A donor in a flat parabolic dot

The confinement has ω_x = 0.1 and ω_y = 0.25. In effective atomic units and without spin, H = ½p² + 0.005x² + 0.03125y² − 1/r. Enclose E, the lowest level with even parity under x → −x and odd parity under y → −y, in the 2D continuum.

Bounds, including intermediate ones, are rounded outwards (lower ones down, upper ones up). Gaps and percentages come from the printed numbers.

Expanded, H = H₀ − 1/r with H₀ = ½p² + 0.005x² + 0.03125y². Its normal modes have Ω = 0.1 along x; Ω = 0.25 along y, with one quantum of 0.25 for the odd parity. So its spectrum in the sector starts at E₀ = 0.425.

Dropping the harmonic terms leaves the Coulomb level n = 3/2, so E ≥ −2/9. Giving 0.365p² to the attraction puts its level n = 3/2 at −(2/9)/0.73. Then H₀ − 0.365p² starts at 0.425·√0.27 ≥ 0.2208. Together, E ≥ −0.0837. From above, the trial function r e^(−λr) with n, abs(m) = 3/2, 1 has ⟨H⟩ = 0.5λ² − (2/3)λ + (79/640)/λ², and λ = 0.95 gives E ≤ −0.0453.

To prove E ≥ ε, show that H − ε has no negative eigenvalue. For a share t of the kinetic energy, write H − ε = [t(p² + λ²)/2 − 1/r] + W. The bracket is diagonal in the Sturmians, which are Coulomb functions with the common exponent λ and ⟨1/r⟩ = 1. Its entries are tλn − 1, with n = radial nodes + |m| + ½, so only the first few are negative. If W ≥ 0, then W ≥ WP(PWP)⁻¹PW for any projector P (Aronszajn), and with P on a few Sturmians that leaves a finite matrix. For one function φ, with w = ⟨s, Wφ⟩ on each Sturmian s, the determinant changes sign, so that one negative eigenvalue is lifted, if ⟨φ, Wφ⟩ + Σw²/(tλn − 1) < 0. Sturmians left out of a table have w = 0.

Take t = 0.567, λ = 1.1 and ε = −0.0643. Then H₀ − 0.2835p² starts at 0.425·√0.433 ≥ 0.27966. That is at least ε + tλ²/2 = 0.278735, so W ≥ 0. For the single Sturmian φ with n, abs(m) = 3/2, 1,
  Wφ = [0.71445/r − 0.5407 + 0.005x² + 0.03125y²]φ.
The table has each operator's element between s and φ at λ = 1. By scaling, w is their sum with the weights −0.5407/1.1 ≈ −0.491545, 0.005/1.1³ ≈ 0.00375657 and 0.03125/1.1³ ≈ 0.0234786, plus 0.71445 for s = φ.
s (n, abs(m)) | overlap | x² | y² | w | tλn − 1 | w²/(tλn − 1)
3/2, 1 | 3/2 | 15/8 | 45/8 | 0.11624 | −0.06445 | −0.20965
5/2, 1 | −√3/2 | −15√3/8 | −45√3/8 | 0.18474 | 0.55925 | 0.061026
7/2, 1 | 0 | 15√6/16 | 45√6/16 | 0.17038 | 1.18295 | 0.024540
7/2, 3 | 0 | 21√10/16 | −21√10/16 | −0.081856 | 1.18295 | 0.0056641
9/2, 1 | 0 | −3√10/16 | −9√10/16 | −0.043991 | 1.80665 | 0.00107
9/2, 3 | 0 | −3√70/16 | 3√70/16 | 0.030939 | 1.80665 | 5.30e-4
The last column and ⟨φ, Wφ⟩ = 0.11624 add up to −5.8e-4 < 0. That lifts the bracket's only negative entry, so E ≥ −0.0643.

A mixture φ = Σ c·s does better, at t = 0.5, λ = 1.2 and ε = −0.063. Then H₀ − 0.25p² starts at 0.425·√0.5 ≥ 0.30052. That covers ε + tλ²/2 = 0.297. With ⟨X⟩ for ⟨s, Xφ⟩ at λ = 1.2,
  w = ⟨s, Wφ⟩ = 0.6·n·c − 0.657⟨1⟩ + 0.005⟨x²⟩ + 0.03125⟨y²⟩.
s (n, abs(m)) | c | ⟨1⟩ | ⟨x²⟩ | ⟨y²⟩ | w | tλn − 1 | w²/(tλn − 1)
3/2, 1 | 20 | 27.165 | 26.011 | 78.032 | 2.721 | −0.1 | −74.04
5/2, 1 | −3 | −19.505 | −46.959 | −140.88 | 3.677 | 0.5 | 27.04
7/2, 1 | −1 | 0.6189 | 32.10 | 96.31 | 0.6636 | 1.1 | 0.40
7/2, 3 | 0 | 0 | 59.03 | −59.03 | −1.550 | 1.1 | 2.184
9/2, 1 | 0 | 1.614 | −2.533 | −7.600 | −1.311 | 1.7 | 1.011
9/2, 3 | 0 | 0 | −20.07 | 20.07 | 0.5268 | 1.7 | 0.16
11/2, 1 | 0 | 0 | −6.353 | −19.06 | −0.6274 | 2.3 | 0.17
11/2, 3 | 0 | 0 | −7.794 | 7.794 | 0.2046 | 2.3 | 0.018
13/2, 1 | 0 | 0 | 2.030 | 6.090 | 0.2005 | 2.9 | 0.014
13/2, 3 | 0 | 0 | 3.852 | −3.852 | −0.1011 | 2.9 | 0.0035
Here Σ cw = 42.73 and the last column sums to −43.04. Their total is negative, so E ≥ −0.063.

Now P takes all Sturmians with n ≤ N. The upper bound is Rayleigh–Ritz's in the same shells, with its own λ, and both are checked in interval arithmetic.
N | functions | λ | t | lower | upper | gap/binding | seconds, given λ
3/2 | 1 | 1.1 | 0.567 | −0.0642 | −0.045 | 0.039 | 0.02
5/2 | 2 | 1.4 | 0.4 | −0.0631 | −0.0565 | 0.014 | 0.01
7/2 | 4 | 1.1 | 0.5657 | −0.06225 | −0.0610 | 0.0026 | 0.02
11/2 | 9 | 1.1 | 0.5656 | −0.062095 | −0.061997 | 2.0e-4 | 0.02
15/2 | 16 | 1.5 | 0.3578 | −0.0620590 | −0.0620506 | 1.7e-5 | 0.02
21/2 | 30 | 1.5 | 0.3578 | −0.062054190 | −0.062054090 | 2.1e-7 | 0.03
The binding energy obeys 0.487054090 ≤ E₀ − E ≤ 0.487054190, and relative gaps use its lower end. The earlier lower bounds fall short of the best upper one by 33% (free atom), 4.4% (shared kinetic energy), 0.46% (one-function projection) and 0.19% (mixture).

Perturbation theory from −2/9 adds 0.2777 at first order, and −0.5510 (|m| = 1) and −0.04936 (|m| = 3) at second order. Its total, −0.545, is below the best lower bound by 99.2% of the binding energy.

Keeping only the lowest angular momenta, at N = 15/2 and the same λ, with t searched afresh:
max abs(m) | its weight in ψ at N = 21/2 (uncertified) | lower | upper
1 | 0.99396 | −0.06232 | −0.0587
3 | 0.00596 | −0.0620609 | −0.061976
5 | 8.0e-5 | −0.0620592 | −0.0620489

The best Ritz function's moments (uncertified), with the first trial's in brackets, are ⟨1/r⟩ ≈ 0.605 (0.633), ⟨x²⟩ ≈ 1.58 (1.39) and ⟨y²⟩ ≈ 3.59 (4.16).

Other levels, bounded the same way:
sector | level | lower | upper | level − E ≥ | ≤
even in x, even in y | 1 | −1.99327 | −1.99326 | −1.93122 | −1.93120
odd in x, even in y | 1 | −0.13675 | −0.13674 | −0.07470 | −0.07468
odd in x, odd in y | 1 | 0.23540 | 0.23541 | 0.29745 | 0.29747

Varying a factor on the confining frequencies:
factor | E₀ | binding at least | at most
0.3 | 0.1275 | 0.32783 | 0.32784
0.7 | 0.2975 | 0.42737 | 0.42740
1 | 0.425 | 0.48705 | 0.48706
1.4 | 0.595 | 0.55531 | 0.55532